The monomer–dimer gas on a two-dimensional net with coordination 6 and 8

The infinite net has sites A and B in each cell (r₁,r₂). The bonds are A–A(1,0), A–B, A–B(−1,0), A–B(0,−1), A–B(−1,−1), B–B(1,0), B–B(0,1) and their translates, where a bare letter means cell 0. Dimers cover bonds, no two sharing a site, with activity z = 1. Bound the pressure p = lim (ln Z)/N per site.

Bounds are rounded outwards (lower ones down, upper ones up). Gaps and percentages come from the printed numbers.

By Heilmann–Lieb the matching polynomial's roots are real, with squares x ≤ 4(8 − 1) = 28. So p is the mean of g(x) = ½ ln(1 + x), whose derivatives alternate in sign. By Godsil, ⟨xᵏ⟩ counts closed walks of length 2k on the tree of self-avoiding paths.

From A, the paths of 1, 2, … steps number 6, 38, 222, 1238, 6734, and the closed walks of 2, 4, … steps 6, 6² + 2×5 + 4×7 = 74, 6³ + 2×6×38 + 2×5² + 4×7² + 222 = 1140, then 19514 and 354744.
From B, the paths of 1, 2, … steps number 8, 48, 268, 1460, 7864, and the closed walks of 2, 4, … steps 8, 8² + 4×5 + 4×7 = 112, 8³ + 2×8×48 + 4×5² + 4×7² + 268 = 1844, then 32840 and 612640.
With six rings of 3 bonds per cell, the mean first departs from that on the tree of all non-reversing paths at k = 3: 1510 − 6×6/2 = 1492.

For k = 0, 1, …, the moments mₖ = ⟨xᵏ⟩ begin 1, 7, 93, 1492, 26177, 483692, 9243072, 180830552. The means of (28 − x)xᵏ begin 21, 103, 1112, 15599, 249264, 4300304.

A Gauss, Radau or Lobatto rule replaces the spectrum by a few weighted nodes with the same moments up to order K, fixing none, one or both ends of x's range as nodes. The others are the roots of a polynomial that is orthogonal under the weight which vanishes at those ends. The rule integrates a Hermite interpolant of g, whose remainder has one sign, so rules with a node at 0 give lower bounds and the others upper bounds.
K = 1: Lobatto gives (3/4) g(0) + (1/4) g(28), so p ≥ 0.420.
   Gauss gives g(7), so p ≤ 1.040.
K = 2: Radau gives (44/93) g(0) + (49/93) g(93/7), so p ≥ 0.700.
   Radau gives (441/485) g(103/21) + (44/485) g(28) ≈ 0.80733 + 0.15274, so p ≤ 0.961.
K = 3: Lobatto gives 0.40927 g(0) + 0.55455 g(1112/103) + 0.036178 g(28) ≈ 0 + 0.684 + 0.061, so p ≥ 0.745.
   Gauss, from the roots of 44x² − 841x + 1795, gives 0.6798 g(2.448) + 0.3202 g(16.67) ≈ 0.421 + 0.460, so p ≤ 0.881.
K = 4: Radau, from the roots of 1795x² − 44483x + 208397, gives 0.3069 g(0) + 0.47637 g(6.273) + 0.21675 g(18.51) ≈ 0 + 0.4726 + 0.3220, so p ≥ 0.794.
   Radau, from the roots of 12743x² − 213043x + 370153, gives 0.62145 g(1.9695) + 0.3640 g(14.75) + 0.01455 g(28) ≈ 0.3382 + 0.5017 + 0.0245, so p ≤ 0.865.
K = 5: Lobatto, from the roots of 370153x² − 8328104x + 33852767, gives 0.2793 g(0) + 0.4591 g(5.325) + 0.2558 g(17.17) + 0.005787 g(28) ≈ 0 + 0.423 + 0.371 + 0.010, so p ≥ 0.804.
   Gauss, from the roots of 21317x³ − 648577x² + 4774384x − 4907991, gives 0.4988 g(1.223) + 0.3435 g(9.607) + 0.1577 g(19.59) ≈ 0.199 + 0.406 + 0.239, so p ≤ 0.844.

Gaps are relative to the last row's midpoint, p ≈ 0.827.
K | p ≥ | p ≤ | gap/p
6 | 0.816 | 0.839 | 2.8%
7 | 0.819 | 0.833 | 1.7%
8 | 0.8234 | 0.8310 | 0.92%
9 | 0.8243 | 0.8288 | 0.54%
These rules and 9 exact moments took 0.8 s. The Mayer series begins 7/2 − 93/4 + 746/3 − 26177/8 ≈ −3043, with growing terms. At K = 8, knowing only x ≤ 56 gives p ≤ 0.8318, and having no ceiling p ≤ 0.8324, which multiply the gap by 1.1 and 1.2.

The covered share of the sites is ρ = ⟨zx/(1 + zx)⟩. Its derivatives in x alternate too, and the rules without the top node are Padé approximants. These are the first few.
ρ ≤ 7z/(1 + 7z) = 0.8750
ρ ≥ 49z/(7 + 93z) = 0.4900
ρ ≤ (308z + 1795z²)/(44 + 841z + 1795z²) ≤ 0.7848
ρ ≥ (12565z + 144446z²)/(1795 + 44483z + 208397z²) ≥ 0.6165
ρ ≤ (149219z + 2557558z² + 4907991z³)/(21317 + 648577z + 4774384z² + 4907991z³) ≤ 0.7356
K = 9 gives 0.682 ≤ ρ ≤ 0.702. The Bethe approximation, which ignores rings, gives p ≈ 0.8300, and that lies 0.15% of p above the upper bound.